Forces and potentials from energy bounds for ¹A₁ and ³A₁ in Li₂⁴⁺ beside two charges −1 (centred triangle, R = 0.8 bohr)

Two electrons move in the continuum around fixed point charges: Li(2), X(1) and X(2) form an equilateral triangle, at a distance R from Li(1) at its centre, where R = 0.8. In atomic units Ĥ = h₁ + h₂ + 1/r₁₂, with h = −∇²/2 − 3/r_Li(1) − 3/r_Li(2) + 1/r_X(1) + 1/r_X(2). Energies omit the Coulomb energy among the centres, −2·3/0.8 + 9/0.8 − 2·3/1.386 + 1/1.386 ≈ 0.142. The point group is C2v, with Li(1) at (0, 0, −0.20), Li(2) at (0, 0, 0.60), X(1) at (0, 0.69, −0.60) and X(2) at (0, −0.69, −0.60). In each of the sectors ¹A₁ (totally symmetric) and ³A₁, the levels are E₀ ≤ E₁ ≤ …, with each multiplet counted once. What does an enclosure of E₀ prove about the exact state?

Bounds are rounded outwards (lower ones and ρ down, upper ones up), and the factor 2λ + 2c − s is rounded up. Relative widths come from the printed numbers.

Certified lower bounds on the levels of h include −7.284 (1a₁), −4.197 (2a₁), −1.878 (3a₁) and −1.239 (4a₁). Their sums bound the levels of Ĥ, as the repulsion is positive. Bazley's projection, 1/r₁₂ ≥ (Q r₁₂ Q)⁻¹ with Q spanned by the pairs of 37 orbitals, restores part of it:

sector | some low configurations without repulsion | Bazley's E₀ ≥ | Bazley's E₁ ≥
¹A₁ | (1a₁)² −14.568, 1a₁ 2a₁ −11.481, 1a₁ 3a₁ −9.162 | −12.953 | −9.837
³A₁ | 1a₁ 2a₁ −11.481, 1a₁ 3a₁ −9.162, 1a₁ 4a₁ −8.523 | −10.425 | −8.536

A normalized ψ of K correlated Gaussians has λ = ⟨Ĥ⟩ and r = (Ĥ − λ)ψ. Even with half its kinetic energy, h is certified to stay above −12.8. So with T the electrons' kinetic energy and any s > 0, Ĥ + c ≥ (T + s)/2 for c = 25.6 + s/2. Given ρ ≤ E₁ and μ ≥ ⟨r|(Ĥ + c)⁻¹|r⟩, the weighted Temple inequality bounds λ − E₀ by ε = μ(ρ + c)/(ρ − λ). Where Bazley's bound on E₀ is closer, ε is the distance to that. The part χ of ψ orthogonal to the exact state lies above ρ and has ⟨χ|Ĥ − E₀|χ⟩ ≤ ε, so ‖χ‖² ≤ b = ε/(ρ − λ) and ⟨χ|T|χ⟩ ≤ τ = 2ε + (2λ + 2c − s)b. By hydrogen's inequality ⟨χ|1/r|χ⟩ ≤ ‖χ‖‖∇χ‖, its 1/r₁₂ is at most √(bτ), and its Σ1/r over both electrons twice that. For an operator A ≥ 0, √⟨A⟩ obeys the triangle inequality, so the exact mean lies between the two values (√⟨ψ|A|ψ⟩ ± √⟨χ|A|χ⟩)², once the larger is divided by 1 − b. Each step is rounded outwards, with μ covering the rounding of λ, and each ± has one more unit in its last digit for the rounding of the root before it.

¹A₁ has ρ = −9.837, s = 5 and c = 28.1. Some smaller bases give:

K | λ | μ | ε | b | τ | √(T in ψ) ± √τ | exact T
32 | −12.8420 | 0.00684 | 0.0416 | 0.0139 | 0.438 | 2.961 ± 0.663 | [5.2, 13.4]
64 | −12.84440 | 0.000794 | 0.00483 | 0.00161 | 0.0508 | 2.962 ± 0.227 | [7.4, 10.2]
128 | −12.844667 | 9.02×10⁻⁵ | 0.000548 | 0.000183 | 0.00577 | 2.9619 ± 0.0761 | [8.32, 9.24]

At K = 256 (52 s), λ = −12.8446961 and μ = 1.08×10⁻⁵. Rounding up, ε = 0.0000656, b = 0.0000656/3.0076961 = 2.19×10⁻⁵, τ = 2·0.0000656 + 25.52·2.19×10⁻⁵ = 0.000691 and √(bτ) = 0.000124.

A | mean in ψ | its root ± √(bound in χ) | exact mean | relative width
T | 8.77282 | 2.9619 ± 0.0264 | [8.61, 8.94] | 3.8%
1/r₁₂ | 1.61273 | 1.2699 ± 0.0113 | [1.584, 1.642] | 3.6%
Σ1/r_Li(1) | 3.95164 | 1.9879 ± 0.0159 | [3.88, 4.02] | 3.5%
Σ1/r_Li(2) | 4.97516 | 2.2305 ± 0.0159 | [4.90, 5.05] | 3.0%
Σ1/r_X(1) | 1.77509 | 1.3323 ± 0.0159 | [1.732, 1.818] | 4.8%

³A₁ has ρ = −8.536, s = 5 and c = 28.1. Some smaller bases give:

K | λ | μ | ε | b | τ | √(T in ψ) ± √τ | exact T
32 | −10.393 | 0.00973 | 0.032 | 0.0173 | 0.591 | 3.305 ± 0.770 | [6, 17]
64 | −10.3975 | 0.00116 | 0.0122 | 0.00656 | 0.224 | 3.305 ± 0.475 | [8.0, 14.4]
128 | −10.39794 | 0.000147 | 0.00155 | 0.000833 | 0.0285 | 3.305 ± 0.170 | [9.8, 12.1]

At K = 256 (54 s), λ = −10.397990 and μ = 1.91×10⁻⁵. Rounding up, ε = 0.000201, b = 0.000201/1.861990 = 0.000108, τ = 2·0.000201 + 30.41·0.000108 = 0.00369 and √(bτ) = 0.000632.

A | mean in ψ | its root ± √(bound in χ) | exact mean | relative width
T | 10.91984 | 3.3045 ± 0.0609 | [10.52, 11.33] | 7.4%
1/r₁₂ | 1.05266 | 1.0260 ± 0.0253 | [1.00, 1.11] | 10%
Σ1/r_Li(1) | 4.30883 | 2.0758 ± 0.0357 | [4.16, 4.46] | 7.0%
Σ1/r_Li(2) | 4.39846 | 2.0973 ± 0.0357 | [4.25, 4.56] | 7.0%
Σ1/r_X(1) | 1.87569 | 1.3696 ± 0.0357 | [1.77, 1.98] | 11%

The total energy E is E₀ ∈ [λ − ε, λ] plus the centres' own [0.1415, 0.1416]. The virial theorem gives the force on a uniform stretch, −R dE/dR = E + ⟨T⟩:

state | E | E + ⟨T⟩ | dE/dR | the frame tends to
¹A₁ | [−12.7033, −12.7030] | [−4.0933, −3.7630] | [4.70, 5.12] | shrink
³A₁ | [−10.2567, −10.2563] | [0.2633, 1.0737] | [−1.4, −0.3] | expand

The exact means are ordered (with overlapping ones in braces) as follows.
T: ¹A₁ < ³A₁
1/r₁₂: ³A₁ < ¹A₁
Σ1/r_Li(1): ¹A₁ < ³A₁
Σ1/r_Li(2): ³A₁ < ¹A₁
Σ1/r_X(1): {¹A₁, ³A₁}